Bazley's bounds for two charged anyons with statistics parameter 1/2 in a trap, with truncated Coulomb repulsion

Two anyons in a plane gain the phase exp(iπα), α = 1/2, on exchange, and their wavefunction vanishes at contact. They have H = ½(p₁² + p₂² + r₁² + r₂²) + V in oscillator units, with V = 0.8/(1 + r) at distance r. E is the lowest level with relative angular momentum α and an unexcited centre of mass.

Bounds are rounded outwards (lower ones down, upper ones up). Gaps and other percentages come from the printed numbers.

Write the state as f(r) times the free r^(1/2) exp(−r²/4). On f, H = 5/2 + K + V, and means ⟨…⟩ have the weight r² exp(−r²/2). Here Krᵏ = k rᵏ − k(k + 1) rᵏ⁻², so Kr² = −6 + 2r² and Kr⁴ = −20r² + 4r⁴. ⟨Krᵏ⟩ = 0 and ⟨r⟩ = μ = 2√(2/π) ≈ 1.595769 give ⟨r²⟩ = 3, ⟨r³⟩ = 4μ, ⟨r⁴⟩ = 15, ⟨r⁵⟩ = 24μ, ⟨r⁶⟩ = 105, ⟨r⁷⟩ = 192μ, ⟨r⁸⟩ = 945 and ⟨r⁹⟩ = 1920μ.

K has eigenfunctions f₀ = 1, f₁ = 1 − (1/3)r² and f₂ = 1 − (2/3)r² + (1/15)r⁴, at 0, 2 and 4, and ⟨f₁²⟩ = ⟨1 − (2/3)r² + (1/9)r⁴⟩ = 1 − 2 + 5/3 = 2/3 and ⟨f₂²⟩ = ⟨1 − (4/3)r² + (26/45)r⁴ − (4/45)r⁶ + (1/225)r⁸⟩ = 1 − 4 + 26/3 − 28/3 + 21/5 = 8/15. If P projects on the first n, Schwarz's inequality gives Bazley's V ≥ P(PV⁻¹P)⁻¹P. K plus this smaller operator is an n × n matrix with all other levels untouched, so its levels are lower bounds. V⁻¹ = (1 + r)/0.8 needs
⟨f₀|1 + r|f₀⟩ = ⟨1 + r⟩ = 1 + μ
⟨f₀|1 + r|f₁⟩ = ⟨1 + r − (1/3)r² − (1/3)r³⟩ = 1 + μ − 1 − (4/3)μ = −(1/3)μ
⟨f₁|1 + r|f₁⟩ = ⟨1 + r − (2/3)r² − (2/3)r³ + (1/9)r⁴ + (1/9)r⁵⟩ = 2/3 + μ
⟨f₀|1 + r|f₂⟩ = ⟨1 + r − (2/3)r² − (2/3)r³ + (1/15)r⁴ + (1/15)r⁵⟩ = −(1/15)μ
⟨f₁|1 + r|f₂⟩ = ⟨1 + r − r² − r³ + (13/45)r⁴ + (13/45)r⁵ − (1/45)r⁶ − (1/45)r⁷⟩ = −(1/3)μ
⟨f₂|1 + r|f₂⟩ = ⟨1 + r − (4/3)r² − (4/3)r³ + (26/45)r⁴ + (26/45)r⁵ − (4/45)r⁶ − (4/45)r⁷ + (1/225)r⁸ + (1/225)r⁹⟩ = 8/15 + μ.
Normalized, V⁻¹ ≈ [[3.245, −0.8143, −0.1821], [−0.8143, 4.242, −1.115], [−0.1821, −1.115, 4.990]], which is inverted before rounding.
n = 1 gives the level 0.8/(1 + μ) ≈ 0.308 < 2, so E − 5/2 ≥ 0.308.
For n = 2, inverting and adding K gives [[0.3238, 0.0622], [0.0622, 2.2477]], with lowest eigenvalue 1.28575 − √(0.96195² + 0.0622²) ≈ 0.322 < 4, so E − 5/2 ≥ 0.321.
For n = 3, inverting and adding K gives [[0.3273, 0.0701, 0.0276], [0.0701, 2.2655, 0.0619], [0.0276, 0.0619, 4.2152]], with lowest eigenvalue 0.325 < 6, so E − 5/2 ≥ 0.324.

Rayleigh–Ritz in the same functions gives upper bounds. Here are the bounds on E − 5/2, with gaps relative to V's shift of this level, about 0.327.
n | lower | upper | gap
1 | 0.308 | 0.331 | 7.0%
2 | 0.3217 | 0.3274 | 1.7%
4 | 0.3256 | 0.3270 | 0.43%
8 | 0.32663 | 0.32692 | 0.089%
16 | 0.326854 | 0.326912 | 0.018%
32 | 0.326900 | 0.326912 | 0.0037%
The last step divides the gap by 0.018/0.0037 ≈ 4.9, and 92% of the rest is the lower bound's, measured from the middle of the final enclosure. Inner projections and Rayleigh–Ritz on 12 powers of r, odd ones included (70 ms), give 0.3269110623 ≤ E − 5/2 ≤ 0.3269110644. Altogether 2.8269110623 ≤ E ≤ 2.8269110644.